Lower bounds from smaller clusters, for charges (−1, −2, −2, +5) of masses (3, 2, 2, 1) in a plane

Four point charges move in a continuous plane, with H = Σ pᵢ²/2mᵢ + Σᵢ<ⱼ qᵢqⱼ/rᵢⱼ and ħ = 1. Particles 1 to 4 have charges −1, −2, −2, +5 and masses 3, 2, 2, 1. E is the bottom of the spectrum, at zero total momentum, with identical particles symmetric in space. Labels such as 14 name groups of particles. Bound E by splitting H.

Bounds are rounded outwards (lower ones down, upper ones up). Gaps, and percentages of them, come from the printed numbers.

If H is split into pieces, E is at least the sum of their ground energies. An attraction −g/r with kinetic energy νk²/2, where the momentum k is conjugate to the separation, has the ground energy −2g²/ν. An isolated pair has ν = 1/mᵢ + 1/mⱼ:
attracting pairs | g | ν | energy alone
14 | 5 | 4/3 | −37.5
24, 34 | 10 | 1.5 | −400/3

Drop the repulsions (12, 13, 23) and divide each particle's kinetic energy equally among its attractions. Rounded down, the pairs get ν₁₄ = 2/3; ν₂₄ = ν₃₄ = 5/6, so E ≥ −2[25/(2/3) + 2 × 100/(5/6)] = −555.00. Better, particle 4 gives 0.14 to 14, 0.43 to 24 and 0.43 to 34. Then ν₁₄ = 0.4733; ν₂₄ = ν₃₄ = 0.93, and E ≥ −2[25/0.4733 + 2 × 100/0.93] ≥ −535.75.

At zero total momentum p₁ can be eliminated, and any combination Σcₙpₙ with cⱼ − cᵢ = 1 (and c₁ = 0) is conjugate to the separation of i and j. A semidefinite program picks
k₁₄ = 0.73p₂ + 0.73p₃ + p₄, ν₁₄ = 0.817
k₂₄ = −0.55p₂ + 0.08p₃ + 0.45p₄, ν₂₄ = 1.259
k₃₄ = 0.08p₂ − 0.55p₃ + 0.45p₄, ν₃₄ = 1.259
To three decimals, Σνk² is 0.824p₂² + 0.824p₃² + 1.327p₄² + 0.649p₂·p₃ + 0.66p₂·p₄ + 0.66p₃·p₄, and twice the kinetic energy is 0.833p₂² + 0.833p₃² + 1.333p₄² + 0.667p₂·p₃ + 0.667p₂·p₄ + 0.667p₃·p₄. Unrounded, the latter minus the former is positive semidefinite. So E ≥ −2[25/0.817 + 2 × 100/1.259] ≥ −378.92.

A triple can also keep part of a repulsion. Each takes a positive part of the kinetic form, which fixes its three ν (rounded here, with their shares of the isolated values; the rest of each is spent in triples that lack that pair). Its energy is at least inf (hφ)/φ for its Hamiltonian h and any φ > 0 (Barta). Here log φ is a polynomial of 255 terms in compactified distances, and Bernstein expansions verify the infimum. With optimized shares:
124 (and likewise 134): potential −2.5/r₁₄ − 2.8/r₂₄ + 2/r₁₂, with ν₁₄ = 0.5135 (39%), ν₂₄ = 0.4187 (28%), ν₁₂ = 0.2187 (26%). Its pair 24 alone would have −37.45, and the triple is above −42.778.
234: potential −7.2/r₂₄ − 7.2/r₃₄ + 4/r₂₃, with ν₂₄ = 1.050 (70%), ν₃₄ = 1.050 (70%), ν₂₃ = 0.544 (54%). Its pair 24 alone would have −98.74, and the triple is above −150.561.
So E ≥ −2 × 42.778 − 150.561 ≥ −236.12.

From above, 200 correlated Gaussians give E ≤ −227.91, in ball arithmetic. Relative to that energy:
pieces | E ≥ | gap | seconds
pairs, equal shares | −555.00 | 144% | –
pairs, tuned shares | −535.75 | 135% | –
pairs, mixed momenta | −378.92 | 66% | 0.02
triples | −236.12 | 3.6% | 88
Thus −236.12 ≤ E ≤ −227.91, from the row for triples. Triples close 95% of the gap that pairs leave.

The rest is uncertified. The triples' own trial energies add up to −234.23, so up to about 23% of their gap comes from bounding them, and the rest from the splitting. With the repulsions dropped, the best triples would give about −366. In the Gaussian state the repulsion is 35.6 (12, 13) and 60.0 (23), or 63% of the pairs' gap of 151.01. Each triple's mean in that state exceeds its bound. The last column is the loss, relative to |E|, of the best splitting without that triple and its copies.
triple | mean | excess, over all copies | loss without it
124 (×2) | −40.028 | 5.500 | 24%
234 | −147.854 | 2.707 | 34%

The relaxations' optimal ⟨1/r⟩, beside the Gaussian state's:
pairs | coupling | pairs' optimum | triples' optimum | Gaussians
12, 13 | +2 | dropped | 8.9 | 8.90
14 | −5 | 24.5 | 13 | 11.0
23 | +4 | dropped | 14 | 15.0
24, 34 | −10 | 31.8 | 25 | 24.8